Casimir inequalities for a spin-(½, 1) Heisenberg strip with two sites, one pentagon and one hexagon per cell

Each cell n ∈ ℤ has spins aₙ and bₙ of lengths ½ and 1 (ħ = 1), and

H = Σₙ [aₙ·aₙ₊₁ + aₙ·bₙ₊₁ + bₙ·aₙ₊₂].

Bound the ground-state energy per cell, e, in exact rationals by adding angular momenta.

Bounds and percentage ranges are rounded outwards (lower ends down, upper ends up), but a fraction's decimal after ≈ is rounded to the nearest. The gap and percentages come from the printed bounds.

Averaged over n, let x = ⟨aₙ·aₙ₊₁⟩ and y = ⟨aₙ·bₙ₊₁ + bₙ·aₙ₊₂⟩/2, so that e = x + 2y. A block here is two groups of spins, with one coupling inside each and one between them. The pairs in a group of total length A add up to [A(A + 1) − Σs(s + 1)]/2, and groups of lengths A ≥ B have a scalar product in [−B(A + 1), AB]. A block's lowest level, averaged over its images under the lattice's symmetries, is a linear inequality on the means, and a linear program combines these.

Single bonds give x ≥ −3/4 and y ≥ −1, so e ≥ −3/4 − 2 = −11/4 = −2.75.

Blocks of three spins:
- a₁·(a₂ + b₂) ≥ −½×(3/2 + 1), so x + y ≥ −5/4 (the last optimum had −7/4).
- a₃·(b₁ + b₄) ≥ −½×(2 + 1), so y ≥ −3/4 (was −1).
Then e = (x + y) + y ≥ −5/4 − 3/4 = −2. An optimal point is x = −1/2, y = −3/4.

Blocks of four spins:
- a₃·(b₁ + a₂ + b₄) ≥ −½×(5/2 + 1), so x + 2y ≥ −7/4 (was −2).
Then e = (x + 2y) ≥ −7/4 = −1.75. An optimal point is x = −5/12, y = −2/3. Such blocks of five or six gain nothing in x and y alone.

Bring in the uncoupled p = ⟨aₙ·bₙ + bₙ·aₙ₊₁⟩/2, q = ⟨aₙ·bₙ₊₂ + bₙ·aₙ₊₃⟩/2 and r = ⟨bₙ·bₙ₊₃⟩, which must cancel in the end:
- With b₁ + a₂ + b₄ of length ½, 3/2 or 5/2, 5 a₃·(b₁ + a₂ + b₄) + b₁·a₂ + b₁·b₄ + a₂·b₄ is at least −15/4 − 2 = −23/4, −25/4 − 1/2 = −27/4 or −35/4 + 2 = −27/4, so 5x + 10y + p + q + r ≥ −27/4.
- With a₁ + a₂ of length 0 or 1, −b₁·(a₁ + a₂) + a₁·a₂ is at least 0 − 3/4 = −3/4 or −1 + 1/4 = −3/4, so x − 2p ≥ −3/4.
- With b₁ + a₂ of length ½ or 3/2, −3 b₄·(b₁ + a₂) + 2 b₁·a₂ is at least −3/2 − 2 = −7/2 or −9/2 + 1 = −7/2, so 2p − 3q − 3r ≥ −7/2.
Then e = (6/35)(5x + 10y + p + q + r) + (1/7)(x − 2p) + (2/7)y + (2/35)(2p − 3q − 3r) ≥ −81/70 − 3/28 − 3/14 − 1/5 = −47/28 ≈ −1.6786. An optimal point is x = −5/28, y = −3/4, p = 2/7, q = 5/14, r = 1.

All two-group blocks of up to six among seven consecutive spins (ordered a₁, b₁, a₂, …), with 9 unknowns, give e ≥ −1.6741 from 6 inequalities, a separate certificate that is not printed. The uncoupled p, q and r were picked with hindsight, by trying subsets of the means in this program's certificate.

From above, take products of blocks in which two groups at full length are coupled to their least total spin. The projection theorem gives the moments, and a bond between blocks has their product. Periods of 1, 2, 3 and 4 cells were searched.
- Single spins, repeated every three cells: point a₁, b₁, b₃ up and a₂, b₂, a₃ down. Then x = (−2×1/4 + 1/4)/3 = −1/12 and y = −1/2, so e ≤ −13/12 ≈ −1.0833.
- Pairs, repeated every three cells: couple b₁ with a₃ to total spin ½, pointing up, so that ⟨b₁·a₃⟩ = −1, ⟨bᶻ₁⟩ = 2/3 and ⟨aᶻ₃⟩ = −1/6; point a₁, b₃ up and a₂, b₂ down. Then x = (−1/4 + 1/12 − 1/12)/3 = −1/12 and y = (−4×1/2 − 1/9 − 1)/6 = −14/27, so e ≤ −121/108 ≈ −1.1204.
- Up to five spins, repeated every four cells: couple b₁ + b₄ (spin 2) with a₃ to total spin 3/2, pointing up, so that, for example, ⟨b₁·a₃⟩ = −3/4, ⟨bᶻ₁⟩ = 9/10 and ⟨aᶻ₃⟩ = −3/10; couple b₃ + b₆ (spin 2) with a₂ + a₅ + a₈ (spin 3/2) to total spin ½, pointing up, so that, for example, ⟨a₂·b₃⟩ = −3/4, ⟨bᶻ₃⟩ = 1/2 and ⟨aᶻ₂⟩ = −1/6. Then x = (2×1/36 + 2×1/20)/4 = 7/180 and y = (−6×3/4 − 2×3/20)/8 = −3/5, so e ≤ −209/180 ≈ −1.1611.

Numerically, locally translation-invariant density matrices on 9 spins certify e ≥ −1.607 (2 s for the best cluster tried), and a matrix-product state of bond dimension 32 certifies e ≤ −1.546 (1 s). The gap between the rational bounds −1.6741 (from all two-group blocks) and −209/180 is 0.513, about 33% of |e| ≈ 1.546. By the numerical bounds, the rational lower bound's own error is 13 to 25% of that gap.

The matrix-product state has x = −0.134, y = −0.706, p = 0.195, q = 0.205 and r = 0.867 (uncertified). Its excess over −47/28, which includes its own error, is the sum of each inequality's slack times its multiplier:

inequality | slack | multiplier | product
5x + 10y + p + q + r ≥ −27/4 | 0.287 | 6/35 | 0.049
x − 2p ≥ −3/4 | 0.226 | 1/7 | 0.032
y ≥ −3/4 | 0.044 | 2/7 | 0.013
2p − 3q − 3r ≥ −7/2 | 0.674 | 2/35 | 0.039

These products, from the rounded means, add up to 0.133.

With coupling J on the y bonds, e = x + 2Jy. Keep to coupled pairs. Other blocks then matter too:
- a₂·(a₁ + a₃) ≥ −½×(1 + 1), so x ≥ −1/2.
- a₂·(a₁ + a₃ + b₃) ≥ −½×(2 + 1), so 2x + y ≥ −3/2.
- a₃·(b₁ + a₂ + a₄ + b₄) ≥ −½×(3 + 1), so x + y ≥ −1.

J | optimal x, y | e ≥
0 to 1/2 | −1/2, −1/2 | −1/2 − J
1/2 to 4 | −1/4, −3/4 | −1/4 − (3/2)J